An electron in a layer with image forces and an electric field: hypervirial bounds

In effective atomic units, H = −½ d²/dz² − 0.25/z − ½z acts in the 1D continuum region 0 < z < 2, with ψ = 0 on both walls. The 1/z term is the attraction to an image charge. The electric force is 0.5, towards the right wall. Use moments of the density to locate E, the lowest level, and its force on the wall at z = R = 2, meaning −∂E/∂R at fixed potential.

Bounds, including intermediate ones, are rounded outwards (lower ones down, upper ones up), and the e at which the search starts is rounded down. Gaps come from the printed numbers.

With z = 2x and e = 8E, u = ψ obeys −u″ + Qu = eu, where Q = −1/x − 8x. Let ∫u² dx = 1 and w = u′(1)². For g(0) = 0, the commutator with g∂ + ∂g gives ⟨Dg⟩ = g(1)w, where Dg = ½g‴ + 2(e − Q)g′ − Q′g. So
  g = x: w = 2e + ⟨1/x⟩ + 24⟨x⟩
  g = x²: w = 4e⟨x⟩ + 3 + 40⟨x²⟩
  g = x³: w = 6e⟨x²⟩ + 3 + 5⟨x⟩ + 56⟨x³⟩
  g = x⁴: w = 8e⟨x³⟩ + 12⟨x⟩ + 7⟨x²⟩ + 72⟨x⁴⟩
  g = x⁵: w = 10e⟨x⁴⟩ + 30⟨x²⟩ + 9⟨x³⟩ + 88⟨x⁵⟩
  g = x⁶: w = 12e⟨x⁵⟩ + 60⟨x³⟩ + 11⟨x⁴⟩ + 104⟨x⁶⟩
  g = x⁷: w = 14e⟨x⁶⟩ + 105⟨x⁴⟩ + 13⟨x⁵⟩ + 120⟨x⁷⟩
If Dg > 0 inside and g(1) ≤ 0, the two sides have opposite signs, so no level has that e. Dg is linear in e, so checking two energies excludes all between. The windows below are placed knowing the levels, from local-energy bounds.

The term −½z is at least −1. Removing the wall at z = 2 lowers every level, to the Coulomb level n = 1, so E ≥ −0.25²/(2·1²) − 1 ≥ −1.032. The search therefore starts at e = −9.

g = x − 3x² + 2x³ has g(1) = 0 and
  x·Dg = e(2x − 12x² + 12x³) + 1 − 3x + 34x² − 120x³ + 112x⁴.
At e = −9 that is 1 − 21x + 142x² − 228x³ + 112x⁴, which stays above 0.09 on 0 < x < 1, coming closest near x = 0.09.
At e = −1 that is 1 − 5x + 46x² − 132x³ + 112x⁴, which stays above 0.45 on 0 < x < 1, coming closest near x = 0.54.
This excludes −9 ≤ e ≤ −1.

g = x − x² − 2x³ + 2x⁴ has g(1) = 0 and
  x·Dg = e(2x − 4x² − 12x³ + 16x⁴) + 1 − 9x + 38x² − 26x³ − 112x⁴ + 144x⁵.
At e = −1 that is 1 − 11x + 42x² − 14x³ − 128x⁴ + 144x⁵, which stays above 0.18 on 0 < x < 1, coming closest near x = 0.17.
At e = 0 that is 1 − 9x + 38x² − 26x³ − 112x⁴ + 144x⁵, which stays above 0.21 on 0 < x < 1, coming closest near x = 0.54.
This excludes −1 ≤ e ≤ 0.

g = 3x − 4x² − 5x³ + 13x⁵ − 7x⁶ has g(1) = 0 and
  x·Dg = e(6x − 16x² − 30x³ + 130x⁵ − 84x⁶) + 3 − 27x + 47x² + 230x³ − 583x⁴ − 77x⁵ + 1144x⁶ − 728x⁷.
At e = 0 that is 3 − 27x + 47x² + 230x³ − 583x⁴ − 77x⁵ + 1144x⁶ − 728x⁷, which stays above 0.41 on 0 < x < 1, coming closest near x = 0.18.
At e = 1.5 that is 3 − 18x + 23x² + 185x³ − 583x⁴ + 118x⁵ + 1018x⁶ − 728x⁷, which stays above 0.34 on 0 < x < 1, coming closest near x = 0.50.
This excludes 0 ≤ e ≤ 1.5.

g = x − 15x² + 30x³ + 38x⁴ − 149x⁵ + 132x⁶ − 37x⁷ has g(1) = 0 and
  x·Dg = e(2x − 60x² + 180x³ + 304x⁴ − 1490x⁵ + 1584x⁶ − 518x⁷) + 1 + 45x + 630x² − 4804x³ + 8259x⁴ + 303x⁵ − 13593x⁶ + 13728x⁷ − 4440x⁸.
At e = 11 that is 1 + 67x − 30x² − 2824x³ + 11603x⁴ − 16087x⁵ + 3831x⁶ + 8030x⁷ − 4440x⁸, which stays above 0.43 on 0 < x < 1, coming closest near x = 0.38.
At e = 16 that is 1 + 77x − 330x² − 1924x³ + 13123x⁴ − 23537x⁵ + 11751x⁶ + 5440x⁷ − 4440x⁸, which stays above 0.82 on 0 < x < 1, coming closest near x = 0.27.
This excludes 11 ≤ e ≤ 16.

Local-energy bounds show that the lowest level is the only one between e = 1.5 and 11, with the next Δ ≈ 28.9 higher. For each degree of g, linear programs extend chains of excluded windows inwards from those two values until the steps become small, each aimed part of the way to the known level and checked exactly. On what is left, any g with g(1) = 1 puts w between the extremes of Dg.
degree | new windows | e ≥ | e ≤ | gap/Δ | w ≥ | w ≤ | seconds
4 | 0 | 1.5 | 11.0 | 0.33 | 17 | 44 | 0.07
6 | 8 | 2.3 | 5.6 | 0.11 | 19.3 | 28.4 | 0.2
8 | 16 | 3.38 | 4.16 | 0.027 | 21.2 | 23.9 | 0.4
10 | 11 | 3.39 | 3.86 | 0.016 | 21.2 | 22.9 | 0.4
12 | 11 | 3.40 | 3.72 | 0.011 | 21.2 | 22.4 | 0.5
14 | 4 | 3.41 | 3.70 | 0.010 | 21.32 | 22.29 | 0.4
16 | 4 | 3.41 | 3.69 | 0.0097 | 21.33 | 22.25 | 0.5
The best of these give 0.426 ≤ E ≤ 0.462, and the force w/(2R³) = w/16 lies between 1.333 and 1.391.

The eigenfunction has e ≈ 3.42, ⟨1/x⟩ ≈ 2.434, ⟨x⟩ ≈ 0.5033 and ⟨x²⟩ ≈ 0.2867 (uncertified), so the first relation reads w ≈ 6.84 + 2.43 + 12.08 ≈ 21.4.